Gap of a deformed AKLT model on a decorated square lattice

Put a spin 2 on each vertex of degree 4 of the square lattice (the hubs), and 4 spins 1 along each edge. Ω is the valence-bond state with one spin-½ singlet on each bond, and with its amplitudes multiplied by √6/2 for each spin 1 in the state Sᶻ = 0. H sums, over neighbouring pairs, the projector on their states that never occur in Ω, which is its unique ground state. Bound the gap Δ on all large tori.

All bounds and ranges are rounded outwards (lower limits down, upper ones up). The percentage width comes from the printed bounds.

A star is a hub with ℓ sites on each leg. Its zero-energy states are labelled by a free spin ½ at the end of each leg. Their Gram matrix is the hub's symmetrizer, with each site multiplying its leg's σᶻ by −1/7 and σˣ, σʸ by −3/7. Normalized to mean 1, it has the eigenvalues
ℓ = 1: 0.7606 (×2), 1504/1715 (×6), 6976/7203 (×3), 1.041 (×2), 1.369 (×2), 1.492 (×1)
ℓ = 2: 0.9554 (×2), 0.9775 (×6), 0.9991 (×3), 1.001 (×2), 1.067 (×2), 1.090 (×1)

Neighbouring stars share 2ℓ − 4 sites. Let δ be the cosine of the least nonzero angle between their zero-energy spaces, which such Gram matrices determine. The projectors P on the stars' excited states obey {P,P′} ≥ −δ(P + P′), and other pairs commute. So ΣP has a gap of at least 1 − 4δ:
ℓ | shared sites b | (3/7)ᵇ, for comparison | δ ≤ | 1 − 4δ ≥ | seconds, including any work on the star's gap below
3 | 2 | 0.184 | 0.184 | 0.264 | 0.3
4 | 4 | 0.0337 | 0.0338 | 0.864 | 0.2

The star with ℓ = 1 can be diagonalized. Its lowest sectors:
Sᶻ | states | zero modes | next level ≥
0 | 71 | 6 | 0.105
1 | 65 | 4 | 0.1174
2 | 50 | 1 | 0.1659
3 | 31 | 0 | 0.2801
4 | 15 | 0 | 1.0087
Longer legs are glued on one at a time, each sharing one site with the star. Parts with gaps e and e′, whose zero-energy spaces meet at cosine d, have a joint gap of at least [e + e′ − √((e − e′)² + 4ee′d²)]/2. A star's terms add up to at least eP, and no bond lies in more than two stars, so H ≥ (e/2)ΣP.
For ℓ = 3, a leg has e′ ≥ 0.4999. The steps have d ≤ 0.51, 0.488, 0.465, 0.441 and leave e ≥ 0.073, 0.0535, 0.0409, 0.0323. So Δ ≥ 0.0323 × 0.264/2 ≥ 0.00426.
For ℓ = 4, a leg has e′ ≥ 0.391. The steps have d ≤ 0.494, 0.475, 0.448, 0.43 and leave e ≥ 0.0734, 0.0541, 0.0419, 0.0334. So Δ ≥ 0.0334 × 0.864/2 ≥ 0.0144.

Upper bound. Act on Ω with Σ(−1)ⁱuᵢOᵢ over the spins 1 of one edge, which by symmetry gives a state orthogonal to it. On that edge and its two hubs, Ω is an unknown mixture within 16 zero-energy states, so the trial energy lies between the extreme eigenvalues of a problem of that size:
O | u | trial energy
Sᶻ | 1, 1, 1, 1 | 0.574 to 0.668
Sᶻ | 5, −3, 3, −5 | 0.374 to 0.778
S⁺ | 1, 1, 1, 1 | 0.298 to 0.394
S⁺ | 5, 4, 4, 5 | 0.295 to 0.395

So the model is gapped, with 0.0144 ≤ Δ ≤ 0.394, a width of 96% of the upper bound.